Quantum free energy of a sextic double well at T = 1/4

With ħ and Boltzmann's constant 1, H = p²/2 + V on the whole line, and V = (1/2)x⁶ − 2x². Bound F = −T ln Z, where Z = tr e^(−H/T).

Bounds are rounded outwards (lower ones down, upper ones up), and the gaps between them come from the printed numbers, unless stated otherwise.

Take a Gaussian state centred at 0 with variances 4/11 in x and 11/16 in p. By Wick, ⟨x⁶⟩ = 960/1331 and ⟨x²⟩ = 4/11, so ⟨H⟩ = 11/32 + 480/1331 − 8/11 = −975/42592. The variances' product is (n + ½)² = 1/4, and that Bose occupation n gives the entropy S = (n + 1)ln(n + 1) − n ln n = 0. Any state has ⟨H⟩ − TS ≥ F (Gibbs–Bogoliubov), so F ≤ −0.0228.

Oscillator states |n⟩ of frequency 7/5 have ⟨H⟩ ≈ 0.45554n³ + 0.68331n² + 0.18251n − 0.022631, whose lowest values are −0.023, 1.299, 6.720, 18.974, 40.795. By Peierls's inequality their Boltzmann factors sum to at most Z, so all those with n ≤ 39 together give F ≤ −0.0238.

From below, V = (4/25)x² − 216/125 + P with P = ((1/2)x² + 6/5)(x² − 6/5)² ≥ 0. Dropping P lowers every level, and leaves a harmonic well with floor −216/125 and ω² = 8/25. The floor plus T ln(2 sinh(ω/2T)), about −1.72800 + 0.25537, gives F ≥ −1.4727.

Golden–Thompson, tr e^(A+B) ≤ tr e^A e^B, puts F above its classical value: Z ≤ √(T/2π) ∫e^(−V/T). The first factor is 0.19947, and interval arithmetic puts the integral at most 313.7, so F ≥ −1.0341. Keeping ω²x²/2 with the kinetic energy, for ω = 1/2, Mehler's kernel gives Z ≤ √(ω/(2π sinh(ω/T))) ∫exp((κx² − V)/T) with κ = ω²/2 − Tω tanh(ω/2T) ≈ 0.02980. The first factor is 0.14813, and with κ unrounded the integral is at most 356.94, so F ≥ −0.9920.

Jensen's inequality for paths about their centroid (Feynman–Hibbs) smears V with variance 1/(12T) = 1/3 into (1/2)x⁶ + (5/2)x⁴ + (1/2)x² − 7/18. The same formula then bounds Z from below, with an integral of at least 3.960, so F ≤ 0.0590. Binding paths to their centroid with frequency ω = 9/4 (Feynman–Kleinert) cuts the variance to v = (T/ω²)(u coth u − 1) ≈ 0.1729, where u = ω/2T, and adds T ln(sinh u/u) − ω²v/2 ≈ 0.138. The potential is then about 0.5x⁶ + 1.297x⁴ − 1.327x² − 0.1690. Unrounded, it gives an integral of at least 7.210, so F ≤ −0.0908.

Another split, picked for its gap in a larger basis, is V = (13/6)x² − 125/27 + P with P = ((1/2)x² + 5/3)(x² − 5/3)². Now keep P, and let Π project on the harmonic well's lowest states. The levels of ΠHΠ bound F from above. Replacing P by the smaller PΠ(ΠPΠ)⁻¹ΠP (Bazley–Fox) bounds it from below, and changes only finitely many harmonic levels, so the rest sum exactly. Gaps are relative to the estimated mean energy above V's minimum, Δ ≈ 1.31.
states | F ≥ | F ≤ | gap/Δ | time
2 | −0.576 | 0.130 | 54% | <0.01 s
4 | −0.407 | −0.180 | 17% | <0.01 s
6 | −0.285 | −0.240 | 3.4% | <0.01 s
8 | −0.281 | −0.252 | 2.2% | <0.01 s
12 | −0.2739 | −0.2715 | 0.18% | <0.01 s
16 | −0.27337 | −0.27279 | 0.044% | <0.01 s
24 | −0.273123 | −0.273103 | 0.0015% | <0.01 s
32 | −0.2731140 | −0.2731125 | 0.00011% | <0.01 s
With 12 states the first levels lie in [−0.263, −0.260], [0.500, 0.506], [2.68, 2.71], [5.25, 5.31], [8.25, 8.65]. With the first split, 12 states would leave an unrounded gap of 28% of Δ.

These are the bounds on F over a range of temperatures, with each simple method's parameters chosen anew.
T | harmonic: F ≥ | classical: F ≥ | Mehler: F ≥ | 32 states | Gaussian: F ≤ | Peierls: F ≤ | Hibbs: F ≤ | Kleinert: F ≤
1 | −2.107 | −1.045 | −0.998 | [−0.682, −0.681] | −0.246 | −0.353 | −0.615 | −0.639
1/2 | −1.623 | −0.913 | −0.871 | [−0.361, −0.360] | −0.051 | −0.068 | −0.181 | −0.259
1/4 | −1.473 | −1.035 | −0.992 | [−0.274, −0.273] | −0.022 | −0.023 | 0.059 | −0.090
1/8 | −1.437 | −1.197 | −1.150 | [−0.262, −0.261] | −0.022 | −0.022 | 1.323 | −0.031
1/16 | −1.433 | −1.324 | −1.269 | [−0.262, −0.261] | −0.022 | −0.022 | 15.420 | −0.023